Temple and Schur bounds for Cu₅ as an edge-capped square

All 5 sites are Cu²⁺ (s = 1/2). H = Σ J Sᵢ·Sⱼ over 6 bonds (model values, cm⁻¹):
J = 20 on 1–2, 1–4, 2–3, 3–4
J = −20 on 1–5
J = −16 on 2–5
Bound E(S), the lowest energy of total spin S, and find the ground state's spin.

Bounds are rounded outwards (lower ones down, upper ones up), and the terms of Schur's sum are rounded up. Errors and differences come from the printed numbers.

With S(…) summing spins, H is H₀ = 20 S(1,3)·S(2,4) − 16 S(1,2,3,4)·S₅ plus V = −4 S₁·S₅ + 16 S₃·S₅ + 16 S₄·S₅. If S(1,3), S(2,4) and S(1,2,3,4) have spins a, b and c, H₀ has Kambe's levels ε = −10 a(a+1) − 10 b(b+1) + 18 c(c+1) − 8 S(S+1) + 6. Piece by piece,
  16 S₅·S(3,4) ≥ −16×(1/2)×(1 + 1) = −16
  −4 S₁·S₅ ≥ −4×(1/2)×(1/2) = −1
So V ≥ −16 − 1 = −17.

By Weyl, a sector's nth level is at least its nth ε − 17; ρ is this bound for n = 2. Its first Kambe state has ⟨H⟩ = η ≥ E, where each bond of V adds J × projection factors × the dot product of the groups it joins. V's squared elements w to other states follow from 6j symbols, and only nonzero ones are listed. Temple gives E ≥ η − Σw/(ρ − η) if η < ρ. The Schur complement gives E ≥ L if L < ρ and Σ w/(ε − 17 − L) ≤ η − L.

S = 1/2, 5 multiplets: (a, b, c) = (1, 1, 0) at ε = −40, (1, 1, 1) at −4, (0, 0, 0) at 0, (0, 1, 1) at 16, …
  η = −40 + 0 + 0 + 0 = −40, and ρ = −21.
  To (1, 1, 1) at −4: w = (−4 + 16 − 16)²×1/8 = 2
  To (0, 1, 1) at 16: w = (−4 − 16)²×1/16 = 25
  To (1, 0, 1) at 16: w = 16²×1/16 = 16
  Temple: E ≥ −40 − 43/19 ≥ −42.264.
  Schur: L = −41.122 works, as 2/20.122 + 25/40.122 + 16/40.122 ≤ 0.0994 + 0.6231 + 0.3988 = 1.1213 ≤ 1.122.

S = 3/2, 4 multiplets: (a, b, c) = (1, 1, 1) at ε = −28, (0, 1, 1) at −8, (1, 0, 1) at −8, (1, 1, 2) at 44.
  η = −28 − 4×(1/4)×(1/2) + 16×(1/4)×(1/2) + 16×(1/4)×(1/2) = −24.5, and ρ = −25.
  To (0, 1, 1) at −8: w = (−4 − 16)²×1/32 = 12.5
  To (1, 0, 1) at −8: w = 16²×1/32 = 8
  To (1, 1, 2) at 44: w = (−4 + 16 − 16)²×5/64 = 1.25
  Temple fails, as η ≥ ρ.
  Schur: L = −29.296 works, as 12.5/4.296 + 8/4.296 + 1.25/56.296 ≤ 2.9097 + 1.8622 + 0.0223 = 4.7942 ≤ 4.796.

Diagonalization certifies −40.9209 ≤ E(1/2) ≤ −40.9208. Errors from that upper end, relative to η − E ≈ −40 + 40.9208 = 0.9208, with Schur and Ritz keeping the lowest Kambe states exactly:
  Weyl: ≥ −57 (1746%)
  Temple: ≥ −42.264 (146%)
  1 state: ≥ −41.122 (22%), ≤ −40 (100%)
  2 states: ≥ −41.067 (16%), ≤ −40.068 (93%)
  3 states: ≥ −41.143 (24%), ≤ −40.068 (93%)
Schur's bound holds at every size, but need not rise with it.
Second-order perturbation theory, −40 − 2/36 − 25/56 − 16/56 ≈ −40.788, is too high by 14% of η − E.

For other spins Weyl gives E(5/2) ≥ −13 from (1, 1, 2). So S = 1/2 is lowest, by between −29.296 + 40.9208 = 11.6248 and −24.5 + 40.9209 = 16.4209 cm⁻¹.